How strongly is ²⁴Mg–⁴⁰Ar bound?

Let ρ = r/(4.6 Å) > 0 be the scaled separation in ²⁴Mg–⁴⁰Ar, and u = 1/ρ. At rotational quantum number J, in cm⁻¹,

H = −B d²/dρ² + BJ(J + 1)u² + V, B = 0.05315, V = −87.7u⁶ − 102.8u⁸ + 134.4u¹⁰.

B belongs to the reduced mass 14.99 daltons. V was fitted to counterpoise-corrected CCSD(T) energies in a diffuse triple-zeta basis from 4.0 to 10.3 Å (rms error 4% of the depth), so its coefficients are not the true long-range constants. The rounded numbers define H, whose continuum starts at 0.

Bound the lowest energy E at J = 0, and find the highest J at which H has a negative eigenvalue. All claims are about this model, not about experiment.

Bounds, including the tabulated min U and any figure marked "at least" or "at most", are rounded outwards (lower ones down, upper ones up). The percentages below come from the printed numbers.

V is lowest at u = 1.0012 (r = 4.594 Å), so E ≥ −56.103. The harmonic quantum there is 20.07. For any W(u), H = B(−d/dρ + W)(d/dρ + W) + U at J = 0, with U = V − 0.05315(W² + u² dW/du), so E ≥ min U. The wall 134.4u¹⁰ keeps U bounded below only if W has degree at most 5, with a top coefficient of at most 50.3 in size. With a constant and one power, the bounds and their slack (the distance to the best upper bound below, −46.57269) are:

W | min U | slack/zero-point energy (9.53)
32 − 32u | −54.5 | 83%
31 − 32u² | −52.8 | 65%
31 − 33u³ | −51.1 | 48%
30.4 − 32u⁴ | −49.5 | 31%
29.98 − 32.7u⁵ | −47.9 | 14%

The best of these has U ≈ −47.771 + 104.211u⁵ − 79.010u⁶ − 102.800u⁸ + 77.567u¹⁰, with minima −47.77 at u = 0 and −47.80 at u = 1. Each row below adds the power for which the search found the highest bound (the time is for its last solution alone):

added | W | min U | slack | time
u³ | 27.1216 + 18.8381u³ − 49.0318u⁵ | −46.5774 | 0.049% | 200 ms
u | 29.56056 − 4.6125u + 21.9746u³ − 49.995u⁵ | −46.5756 | 0.031% | 400 ms
u² | barely better | – | – | 100 ms
u⁴ | −10.7868 + 216.24476u − 470.54109u² + 511.65247u³ − 249.39701u⁴ − 0.245154u⁵ | −46.57280 | 0.0012% | 200 ms

From above, ρ^183 exp(−178.8ρ) has ⟨uⁿ⟩ = 357.6ⁿ(366 − n)!/366!. Its kinetic energy is 4.655 and ⟨V⟩ = −79.504 − 92.210 + 120.623, so E ≤ −46.43. With the same exponential, Ritz's method gives −46.5690 with ρ^182 to ρ^185, −46.57268 with ρ^180 to ρ^189 and −46.57269 with ρ^173 to ρ^202. The dissociation energy of ²⁴Mg–⁴⁰Ar thus lies in [46.57269, 46.57280] cm⁻¹, at least 83.0% of the well's depth. The harmonic level, min V plus half the quantum or −46.068, is too high by at least 0.50.

Rotation unbinds the pair once 0.05315J(J + 1) + U/u² ≥ 0 everywhere. With W = 0, V/u² ≥ −58.007, which rules out J ≥ 33. With W = 30.5u − 38.5u⁵,

U/u² ≈ −51.0639 + 47.3542u⁴ − 102.8000u⁶ + 55.6184u⁸ ≥ −51.1902,

and 0.05315·31·32 = 52.7248 rules out J ≥ 31. At J = 30, 60 powers of ρ give an energy of at most −1.05. So the last bound rotational level of ²⁴Mg–⁴⁰Ar has J = 30.

Gaps and ratios use the printed bounds unless stated. Intermediate decimals and uncertified values are each rounded from full precision, but the harmonic level uses the printed min V and quantum. The final lower bound is that of the W with 6 adjustable terms.